Lower bounds from smaller clusters, for p p K⁻ K⁻

Four point charges move in continuous three-dimensional space, with H = Σ pᵢ²/2mᵢ + Σᵢ<ⱼ qᵢqⱼ/rᵢⱼ and ħ = 1. Particles 1 to 4 are p, p, K⁻, K⁻, with charges +1, +1, −1, −1 and masses 8.88, 8.88, 4.672, 4.672 in muon masses, so that energies are in muonic hartree. Only Coulomb forces act, and nothing decays. E is the bottom of the spectrum, at zero total momentum, with identical particles symmetric in space. Labels such as 13 name groups of particles. Bound E by splitting H.

Bounds are rounded outwards (lower ones down, upper ones up). Gaps, and percentages of them, come from the printed numbers.

If H is split into pieces, E is at least the sum of their ground energies. An attraction −g/r with kinetic energy νk²/2, where the momentum k is conjugate to the separation, has the ground energy −g²/(2ν). An isolated pair has ν = 1/mᵢ + 1/mⱼ:
attracting pairs | g | ν | energy alone
13, 14, 23, 24 | 1 | 1/8.88 + 1/4.672 | −1.531

Drop the repulsions (12, 34) and divide each particle's kinetic energy equally among its attractions. Rounded down, the pairs get ν₁₃ = ν₁₄ = ν₂₃ = ν₂₄ = 0.1633, so E ≥ −½[4 × 1/0.1633] ≥ −12.248. Tuning the shares was found to gain under 1%.

At zero total momentum p₁ can be eliminated, and any combination Σcₙpₙ with cⱼ − cᵢ = 1 (and c₁ = 0) is conjugate to the separation of i and j. A semidefinite program picks
k₁₃ = 0.49p₂ + p₃ + 0.324p₄, ν₁₃ = 0.234
k₁₄ = 0.49p₂ + 0.324p₃ + p₄, ν₁₄ = 0.234
k₂₃ = −0.49p₂ + 0.51p₃ − 0.165p₄, ν₂₃ = 0.234
k₂₄ = −0.49p₂ − 0.165p₃ + 0.51p₄, ν₂₄ = 0.234
To three decimals, Σνk² is 0.225p₂² + 0.326p₃² + 0.326p₄² + 0.225p₂·p₃ + 0.225p₂·p₄ + 0.224p₃·p₄, and twice the kinetic energy is 0.225p₂² + 0.327p₃² + 0.327p₄² + 0.225p₂·p₃ + 0.225p₂·p₄ + 0.225p₃·p₄. Unrounded, the latter minus the former is positive semidefinite. So E ≥ −½[4 × 1/0.234] ≥ −8.548.

A triple can also keep part of a repulsion. Each takes a positive part of the kinetic form, which fixes its three ν (rounded here, with their shares of the isolated values; the rest of each is spent in triples that lack that pair). Its energy is at least inf (hφ)/φ for its Hamiltonian h and any φ > 0 (Barta). Here log φ is a polynomial of 255 terms in compactified distances, and Bernstein expansions verify the infimum. With optimized shares:
134 (and likewise 234): potential −0.46/r₁₃ − 0.46/r₁₄ + 0.5/r₃₄, with ν₁₃ = 0.1340 (41%), ν₁₄ = 0.1340 (41%), ν₃₄ = 0.0222 (5.2%). Its pair 13 alone would have −0.7896, and the triple is above −0.8273.
123 (and likewise 124): potential −0.54/r₁₃ − 0.54/r₂₃ + 0.5/r₁₂, with ν₁₃ = 0.1818 (56%), ν₂₃ = 0.1818 (56%), ν₁₂ = 0.0130 (5.8%). Its pair 13 alone would have −0.8020, and the triple is above −0.9665.
So E ≥ −2 × 0.8273 − 2 × 0.9665 ≥ −3.588.

Alternatively, keep all six forces. At each distance R of its nuclei, a hydrogen molecule's electrons lie above the clamped curve W(R), which includes 1/R and is bounded below separately. Let −ε(s) be the resulting lower bound on the nuclear motion sk²/2 + W, so that ε(0) = 1.1746. Let 3 and 4 play the molecule's electrons, with an inverse mass of at least a = 0.214, and keep only the relative motion of 1 and 2, whose inverse masses, rounded down, add up to ν = 0.2252. Scaling gives s = ν/a ≥ 1, and E ≥ −ε/a = −1.0118/0.214 ≥ −4.729. Better, give a share θ of the whole potential to this molecule, with a = 0.2106, and the rest to a second, of opposite charges, in which 1 and 2 play the electrons, with inverse mass b = 0.1061. What is left lets the nuclei vibrate with s = (0.2252 − 2b)/a ≥ 0.061 and (0.428 − 2a)/b ≥ 0.064. So E ≥ −1.1060θ²/a − 1.1045(1 − θ)²/b, whose maximum, near θ = 0.665, is at least −3.491. The value ε = 1.0118 isn't set by the well, but is all that is proved about W beyond R = 170.

From above, 200 correlated Gaussians give E ≤ −3.172, in ball arithmetic. Relative to that energy:
pieces | E ≥ | gap | seconds
pairs, equal shares | −12.248 | 286% | –
pairs, mixed momenta | −8.548 | 169% | 0.01
triples | −3.588 | 13% | 34
one hydrogen molecule | −4.729 | 49% | –
two hydrogen molecules | −3.491 | 10% | –
Thus −3.491 ≤ E ≤ −3.172, from the row for two hydrogen molecules. Triples close 92% of the gap that pairs leave.

The rest is uncertified. The triples' own trial energies add up to −3.569, so up to about 4.6% of their gap comes from bounding them, and the rest from the splitting. With the repulsions dropped, the best triples would give about −8.25. In the Gaussian state the repulsion is 1.41 (12) and 1.36 (34), or 52% of the pairs' gap of 5.376. Each triple's mean in that state exceeds its bound. The last column is the loss, relative to |E|, of the best splitting without that triple and its copies.
triple | mean | excess, over all copies | loss without it
134 (×2) | −0.7122 | 0.2302 | 55%
123 (×2) | −0.8743 | 0.1844 | 68%

The relaxations' optimal ⟨1/r⟩, beside the Gaussian state's:
pairs | coupling | pairs' optimum | triples' optimum | Gaussians
12 | +1 | dropped | 1.4 | 1.41
13, 14, 23, 24 | −1 | 4.27 | 2.4 | 2.28
34 | +1 | dropped | 1.2 | 1.36